Weighted clusters for the spin-1/2 Heisenberg model in a field on the rutile net, J = (1, 1), h = 2

Spins 1/2 sit on the infinite rutile net (six- and three-coordinated sites). Its 3D cell has six sites (A1, A2, B1 to B4), and B3(−1,1,0) is B3 shifted by (−1,1,0) cells. Each cell's twelve bonds form two symmetry classes:
class 1, J₁ = 1: A1–B1, A1–B4, A2–B2, A2–B3(−1,1,0) (making three-site paths)
class 2, J₂ = 1: A1–B2, A1–B2(0,0,−1), A1–B3, A1–B3(0,0,−1), A2–B1(−1,0,0), A2–B1(−1,0,1), A2–B4(0,1,0), A2–B4(0,1,1) (making one-dimensional strands)
H = Σ J Sᵢ·Sⱼ − h Σ Sᶻᵢ counts each bond once, with h = 2 and ħ = 1. Bound the ground-state energy per site, e.

Bounds are rounded outwards (lower ones down, upper ones up), and the levels in the term-by-term sum down. Unless stated otherwise, gaps and percentages come from the printed numbers.

Let c₁, c₂ be the means of ⟨S·S⟩ over each class and m(A), m(B) those of ⟨Sᶻ⟩ over each letter's sites. Then e = (2/3)c₁ + (4/3)c₂ − (2/3)m(A) − (4/3)m(B). Let each bond take the field (1/3)|J| from an A site and (2/3)|J| from a B site. One bond splits by its total Sᶻ, with levels −0.25 ± √(5/18), −0.25, 0.75. Term by term, e ≥ −2 × 0.7771 = −1.5542.

Any state bounds e from above. These repeat a unit along the given cell vectors, perhaps with commuting or disjoint gates on top, so that interval arithmetic can evaluate them on the infinite lattice.
optimized unit | repeated by | e ≤
six unentangled spins | (1,0,0) (0,1,0) (0,0,1) | −0.8472
six spins with 12 commuting gates exp(−iθSᶻSᶻ), one a bond, in local axes | (1,0,0) (0,1,0) (0,0,1) | −0.9540
one 12-site cluster | (1,0,0) (0,1,0) (0,0,2) | −0.9156
one 12-site cluster joined by three 4-site gates | (1,0,0) (0,1,1) (0,1,−1) | −0.9569

For Anderson's cluster bound, spread one cell's total couplings, 4 for c₁, 8 for c₂, −4 for m(A) and −8 for m(B), over the matching terms in a cluster, to make an operator W. Averaged over its symmetry copies, ⟨W⟩ = 6e in the ground state, so e ≥ λ/6 for its lowest eigenvalue λ. The weights can be tuned, and other terms added with weights that cancel over equivalent places, since neither changes that average. These are six of 50 clusters tried with tuned weights, each the best trade-off of bound and simplicity in its size range, except IV, picked as a weaker contrast:
I, B1 with its three neighbours and one further site: B1, A1, A2(1,0,0), A2(1,0,−1), B4(1,1,0)
II, A1 with two of its six neighbours and four further sites: A1, B1, B4, A2(1,0,0), A2(0,−1,0), A2(1,0,−1), A2(0,−1,−1)
III, a class-2 bond with six of its seven neighbours and one further site: A1, B2, B3, A1(0,0,1), B2(0,0,−1), A2, B1, B4, A2(1,−1,0)
IV, A1 with its six neighbours and two further sites: A1, B1, B4, B2, B3, B2(0,0,−1), B3(0,0,−1), A1(0,0,1), A1(0,0,−1)
V, a class-2 square with eight of its ten neighbours: A1, B2, A1(0,0,1), B3, B1, B1(0,0,1), B4, B4(0,0,1), A2, A2(1,−1,0), B2(0,0,−1), B3(0,0,−1)
VI, A1 with its six neighbours and six further sites: A1, B1, B4, B2, B3, B2(0,0,−1), B3(0,0,−1), A1(0,0,1), A1(0,0,−1), A2, A2(0,0,−1), A2(1,−1,0), A2(1,−1,−1)

The table has certified lower bounds on e, with the number of free weights in brackets. The gap is from a row's best bound to the best trial state's energy, relative to that energy's magnitude, 0.9569.
cluster | sites | bonds by class | equal weights | tuned weights | added pair terms | added three-site terms | gap | seconds
I | 5 | 1+4 | −1.0972 | −1.0292 (3) | −1.0292 (5) | −1.0290 (9) | 7.5% | 0.1
II | 7 | 2+4 | −1.0325 | −1.0183 (1) | none free | none free | 6.4% | 0.5
III | 9 | 4+5 | −1.2245 | −1.0056 (12) | −1.0003 (40) | −0.9999 (135) | 4.5% | 3
IV | 9 | 2+8 | −1.1013 | −1.0532 (3) | −1.0532 (5) | −1.0531 (9) | 10% | 1
V | 12 | 6+6 | −1.2538 | −0.9987 (9) | −0.9919 (35) | −0.9915 (138) | 3.6% | 45
VI | 13 | 6+8 | −1.1684 | −0.9930 (5) | −0.9829 (15) | not run | 2.7% | 4
On VI, tuned weights close 83% of the gap from −1.1684 and added pair terms 4.8%. The 7 sites of II beat the 9 of IV by 0.0348.

Number the sites of V from 1 to 12. Each row's terms share its weight evenly.
for | terms | equal weight | mean in a ground state of that W | tuned weight
c₁ | 1–5, 1–7 | 4/3 | −0.240 | 0.9
c₁ | 2–9, 4–10 | 4/3 | 0.149 | 2.81
c₁ | 3–6, 3–8 | 4/3 | −0.244 | 0.29
c₂ | 1–2, 1–4 | 8/3 | −0.348 | 3.92
c₂ | 1–11, 1–12 | 8/3 | −0.354 | 0.92
c₂ | 2–3, 3–4 | 8/3 | −0.451 | 3.16
m(A) | 1 | −1 | −0.308 | −1.56
m(A) | 3 | −1 | −0.240 | −1.24
m(A) | 9, 10 | −2 | 0.497 | −1.2
m(B) | 2, 4 | −2 | 0.346 | −7.42
m(B) | 5, 7 | −2 | 0.491 | −0.22
m(B) | 6, 8 | −2 | 0.482 | −0.13
m(B) | 11, 12 | −2 | 0.459 | −0.23
Equal weights let m(A) be −0.308 on site 1 but 0.497 on the equivalent site 9. Tuning gives these two terms the weights −1.6 and −0.60, and both means become −0.258 in a mixture of the tuned W's lowest states. For total Sᶻ = 1, 2, 3, 4, 5, W's lowest levels are −5.9018, −5.9919, −5.9923, −5.8635, −5.1910, and no other sector goes below the least of them. With these rounded weights, interval Cholesky factorization proves W ≥ −5.9924, so e ≥ −0.9988. The table's −0.9987 comes from a separate certificate, with the weights tuned to seven decimals.

That optimum still tells apart operators that the lattice makes equivalent. Added terms equalize the sets (a), (b) and (c) in turn, each the best of up to four tried, using five of the 26 further free weights.
set | added terms | mean just before its turn | weight
(a) | SˣSˣ + SʸSʸ on 2–5, 2–7, 4–5, 4–7 | 0.079 | −0.51
(a) | SˣSˣ + SʸSʸ on 2–6, 2–8, 4–6, 4–8 | 0.072 | −0.57
(a) | SˣSˣ + SʸSʸ on 5–11, 5–12, 7–11, 7–12 | 0.096 | 1.08
(b) | SˣSˣ + SʸSʸ on 1–9, 1–10 | 0.139 | −0.67
(b) | SˣSˣ + SʸSʸ on 3–9, 3–10 | 0.162 | 0.67
(c) | Sᶻ₁Sᶻ₆, Sᶻ₁Sᶻ₈ | −0.113 | 0.81
(c) | Sᶻ₃Sᶻ₅, Sᶻ₃Sᶻ₇ | −0.129 | −0.52
(c) | Sᶻ₉Sᶻ₁₁, Sᶻ₁₀Sᶻ₁₂ | −0.130 | −0.29
The 13 earlier weights are now 1.19, 2.79, 0.02, 3.98, 1.18, 2.84, −1.76, −1.11, −1.13, −7.77, −0.22, 0, −0.01. With this rounding, W ≥ −5.9654, so e ≥ −0.9943, a gain of 0.0045. With unrounded weights, the three steps bring 45%, 32% and 23% of the gain. The table's −0.9919 comes from a separate certificate, with all 35 free weights tuned to seven decimals.

The best lower bound is the table's entry for VI with added pair terms, whose certificate isn't printed. So −0.9829 ≤ e ≤ −0.9569, which is 0.1097 to 0.1357 below the unentangled state's −0.8472. Diagonalizing 12 sites with periods (1,0,0) (0,1,0) (0,0,2) gives an uncertified −0.9891, which the lower bound rules out for the infinite lattice.
uncertified mean | optimum of cluster VI | best trial state | difference × coefficient in e
c₁ | −0.3130 | −0.3042 | 0.0059
c₂ | −0.3093 | −0.3059 | 0.0045
m(A) | −0.2757 | −0.3737 | 0.0653
m(B) | 0.4092 | 0.4466 | −0.0499
The last column adds up to 0.0258, which differs from cluster VI's gap of 0.0260 owing to rounding.

Retuning cluster V, without added terms, at other values of h gives these bounds, beside its uncertified means:
h | e ≥ | c₁ | c₂ | m(A) | m(B)
0.5 | −0.7459 | −0.33 | −0.33 | −0.30 | 0.40
1 | −0.8290 | −0.33 | −0.33 | −0.30 | 0.40
1.5 | −0.9129 | −0.33 | −0.33 | −0.29 | 0.40
2.5 | −1.0967 | −0.27 | −0.27 | −0.11 | 0.39
3 | −1.2191 | −0.22 | −0.22 | −0.01 | 0.39
4 | −1.5430 | 0.02 | 0.01 | 0.28 | 0.45
Used as a trial state at another h, the original ground state has energy e + (−(1/3)m(A) − (2/3)m(B))(h − 2), which can't be below that row's bound. Since e ≤ −0.9569, h = 3 gives (1/3)m(A) + (2/3)m(B) ≤ (−1.2191 + 0.9569)/(−1) ≤ 0.263 and h = 0.5 gives (1/3)m(A) + (2/3)m(B) ≥ (−0.7459 + 0.9569)/1.5 ≥ 0.140.